Order of two Bloch levels at Γ in an orthorhombic lattice with space group P2₁2₁2₁

A particle in the infinite continuum has H = −∇² + V, with

V = −1.5 C₁ − C₂ + 1.5 C₃ + 1.5 C₄
C₁ = cos x sin z
C₂ = sin y cos z
C₃ = cos x cos y cos z
C₄ = sin x sin y sin z

The coordinates are the phases bᵢ·r of the cell's reciprocal basis, so ∇² = ∂x² + 1.5∂y² + 0.5∂z², with energies in units of ħ²b₁²/2m. Reciprocal vectors G = (h, j, l) have integer entries, and |G|² = h² + 1.5j² + 0.5l².

At Bloch vector k = (0, 0, 0), sector A is even under (x, y, z) → (x + π, −y + π, −z), and odd under (−x + π, −y, z + π). Sector B is even under (−x, y + π, −z + π), and odd under (−x + π, −y, z + π). Bound their lowest levels, E_A and E_B, and Δ = E_B − E_A.

Bounds are rounded outwards (lower ones down, upper ones up). Percentages and bounds on Δ come from the printed numbers.

Term by term V ≥ −(1.5×1 + 1×1 + 1.5×1 + 1.5×1) = −5.5, and subdividing the cell proves V ≥ v = −2.48.

Sector A has symmetrized waves of kinetic energy 0.5, 1.5, 1.5, …, of which twelve are needed.

function | kinetic energy t | mean square
f₁ = cos z | 0.5 | 1/2
f₂ = sin x sin z | 1.5 | 1/4
f₃ = sin y | 1.5 | 1/2
f₄ = cos x cos y | 2.5 | 1/4
f₅ = cos x sin y sin z | 3 | 1/8
f₆ = cos x sin 2z | 3 | 1/4
f₇ = sin y cos 2z | 3.5 | 1/4
f₈ = cos x cos y cos 2z | 4.5 | 1/8
f₉ = sin x sin y sin 2z | 4.5 | 1/8
f₁₀ = cos 2y cos z | 6.5 | 1/4
f₁₁ = sin x cos 2y sin z | 7.5 | 1/8
f₁₂ = cos x sin 2y cos z | 7.5 | 1/8

C₁f₁ = (1/2) f₆
C₂f₁ = (1/2) f₃ + (1/2) f₇
C₃f₁ = (1/2) f₄ + (1/2) f₈
C₄f₁ = (1/2) f₉
Vf₁ = −0.5 f₃ + 0.75 f₄ − 0.75 f₆ − 0.5 f₇ + 0.75 f₈ + 0.75 f₉
C₁f₃ = f₅
C₂f₃ = (1/2) f₁ − (1/2) f₁₀
C₃f₃ = (1/2) f₁₂
C₄f₃ = (1/2) f₂ − (1/2) f₁₁
Vf₃ = −0.5 f₁ + 0.75 f₂ − 1.5 f₅ + 0.5 f₁₀ − 0.75 f₁₁ + 0.75 f₁₂

So f₁ has energy θ = 0.5, and squared couplings (after normalization) w₃ = 0.5² = 0.25, w₄ = 0.75²/2 = 0.28125, w₆ = 0.75²/2 = 0.28125, w₇ = 0.5²/2 = 0.125, w₈ = 0.75²/4 = 0.140625 and w₉ = 0.75²/4 = 0.140625. Orthogonal to f₁ and f₃, H ≥ t + v ≥ 1.5 − 2.48 = −0.98. So E = −1.13 is a lower bound if the Schur complement of H − E on f₁ and f₃ is nonnegative. Each other function lowers that by at most the product of its couplings over t + v − E, which leaves 1/2 × [[a, b], [b, c]], with
a = 1.63 − 0.28125/1.15 − 0.28125/1.65 − 0.125/2.15 − 0.28125/3.15 ≥ 1.067
c = 2.63 − 0.28125/0.15 − 0.5625/1.65 − 0.125/5.15 − 0.28125/6.15 ≥ 0.344
b = −0.5
As a > 0 and ac ≥ b², E_A ≥ −1.13. From above, f₁ + u f₃ has energy (0.5 − u + 1.5 u²)/(1 + u²), and u = 0.41 gives E_A ≤ 0.30.

Sector B starts at t = 0.5, 1, 1.5, …, of which twelve are needed.

function | t | mean square
g₁ = sin z | 0.5 | 1/2
g₂ = cos x | 1 | 1/2
g₃ = cos y cos z | 2 | 1/4
g₄ = sin x sin y | 2.5 | 1/4
g₅ = cos x sin y cos z | 3 | 1/8
g₆ = cos x cos 2z | 3 | 1/4
g₇ = sin y sin 2z | 3.5 | 1/4
g₈ = cos 2x sin z | 4.5 | 1/4
g₉ = sin x sin y cos 2z | 4.5 | 1/8
g₁₀ = cos x cos y sin 2z | 4.5 | 1/8
g₁₁ = cos 2x cos y cos z | 6 | 1/8
g₁₂ = sin 2x sin y sin z | 6 | 1/8

C₁g₁ = (1/2) g₂ − (1/2) g₆
C₂g₁ = (1/2) g₇
C₃g₁ = (1/2) g₁₀
C₄g₁ = (1/2) g₄ − (1/2) g₉
Vg₁ = −0.75 g₂ + 0.75 g₄ + 0.75 g₆ − 0.5 g₇ − 0.75 g₉ + 0.75 g₁₀
C₁g₂ = (1/2) g₁ + (1/2) g₈
C₂g₂ = g₅
C₃g₂ = (1/2) g₃ + (1/2) g₁₁
C₄g₂ = (1/2) g₁₂
Vg₂ = −0.75 g₁ + 0.75 g₃ − g₅ − 0.75 g₈ + 0.75 g₁₁ + 0.75 g₁₂

Here θ = 0.5, and w₂ = 0.75² = 0.5625, w₄ = 0.75²/2 = 0.28125, w₆ = 0.75²/2 = 0.28125, w₇ = 0.5²/2 = 0.125, w₉ = 0.75²/4 = 0.140625 and w₁₀ = 0.75²/4 = 0.140625. Keeping g₁ and g₂, with E = −0.99 below 1.5 − 2.48:
a = 1.49 − 0.28125/1.01 − 0.28125/1.51 − 0.125/2.01 − 0.28125/3.01 ≥ 0.869
c = 1.99 − 0.28125/0.51 − 0.25/1.51 − 0.28125/3.01 − 0.28125/4.51 ≥ 1.117
b = −0.75
As a > 0 and ac ≥ b², E_B ≥ −0.99. From above, g₁ + u g₂ has energy (0.5 − 1.5 u + u²)/(1 + u²), and u = 0.72 gives E_B ≤ −0.04.

So far −1.29 ≤ Δ ≤ 1.09, which leaves the order open. Now let P project on a sector's n functions of least kinetic energy, listed above or not. Ritz's upper bound ignores the rest. Schur's lower bound keeps the couplings to them, but lowers V to −2.48 among them. Aronszajn's lowers W = V + 2.48 ≥ 0 to WP(PWP)⁻¹PW, and also bounds the second level, which Temple's inequality needs.

sector | n | Ritz (upper) | Schur | Aronszajn | Temple | (upper − best lower)/splitting | time
A | 1 | 0.50 | −1.20 | −1.06 | no bound | 571% | 5 ms
A | 3 | 0.26 | −0.59 | −0.49 | no bound | 275% | 5 ms
A | 8 | 0.02 | −0.17 | −0.15 | −0.91 | 62% | 5 ms
A | 20 | −0.055 | −0.081 | −0.079 | −0.223 | 8.8% | 6 ms
A | 44 | −0.07232 | −0.07309 | −0.07306 | −0.08177 | 0.27% | 11 ms
A | 98 | −0.072915 | −0.072934 | −0.072934 | −0.073305 | 0.0070% | 27 ms
A | 219 | −0.07293162 | −0.07293165 | −0.07293166 | −0.07293260 | 1.1×10⁻⁵% | 0.1 s
B | 1 | 0.50 | −1.78 | −1.54 | no bound | 747% | 5 ms
B | 3 | −0.04 | −0.89 | −0.71 | no bound | 245% | 5 ms
B | 8 | −0.22 | −0.47 | −0.42 | −0.83 | 73% | 5 ms
B | 20 | −0.3400 | −0.3486 | −0.3479 | −0.3833 | 2.9% | 6 ms
B | 45 | −0.34533 | −0.34633 | −0.34629 | −0.35355 | 0.35% | 10 ms
B | 100 | −0.3461481 | −0.3461555 | −0.3461553 | −0.3462584 | 0.0026% | 26 ms
B | 221 | −0.34615459 | −0.34615461 | −0.34615461 | −0.34615489 | 7.3×10⁻⁶% | 0.1 s

Hence −0.27322299 ≤ Δ ≤ −0.27322294, and B is lower. Among all the levels at this k (uncertified), E_A is band 3 and E_B is band 2.

First-order perturbation theory gives Δ = 0, missing the splitting. Second order gives 0.5 − 0.25/1 − 0.28125/2 − 0.28125/2.5 − 0.125/3 − 0.28125/4 ≈ −0.115 for A, which is provably too low, by about 15% of |Δ|. For B it gives 0.5 − 0.5625/0.5 − 0.28125/2 − 0.28125/2.5 − 0.125/3 − 0.28125/4 ≈ −0.990, which is provably too low, by about 236% of |Δ|.

Against E_B ≈ −0.346, at n = 8 the Ritz value, −0.220, is 0.126 too high and the Schur bound, −0.461, is 0.115 too low. The omitted part of the state has mean kinetic energy 4.6 and mean potential −0.5 (uncertified), where the bound assumes −2.48. Giving every omitted function the least of their kinetic energies, 3.5, makes the Schur bound −0.590, which multiplies its error by 2.1. Using the floor −5.5 instead makes the Schur bound −2.163, which multiplies its error by 16.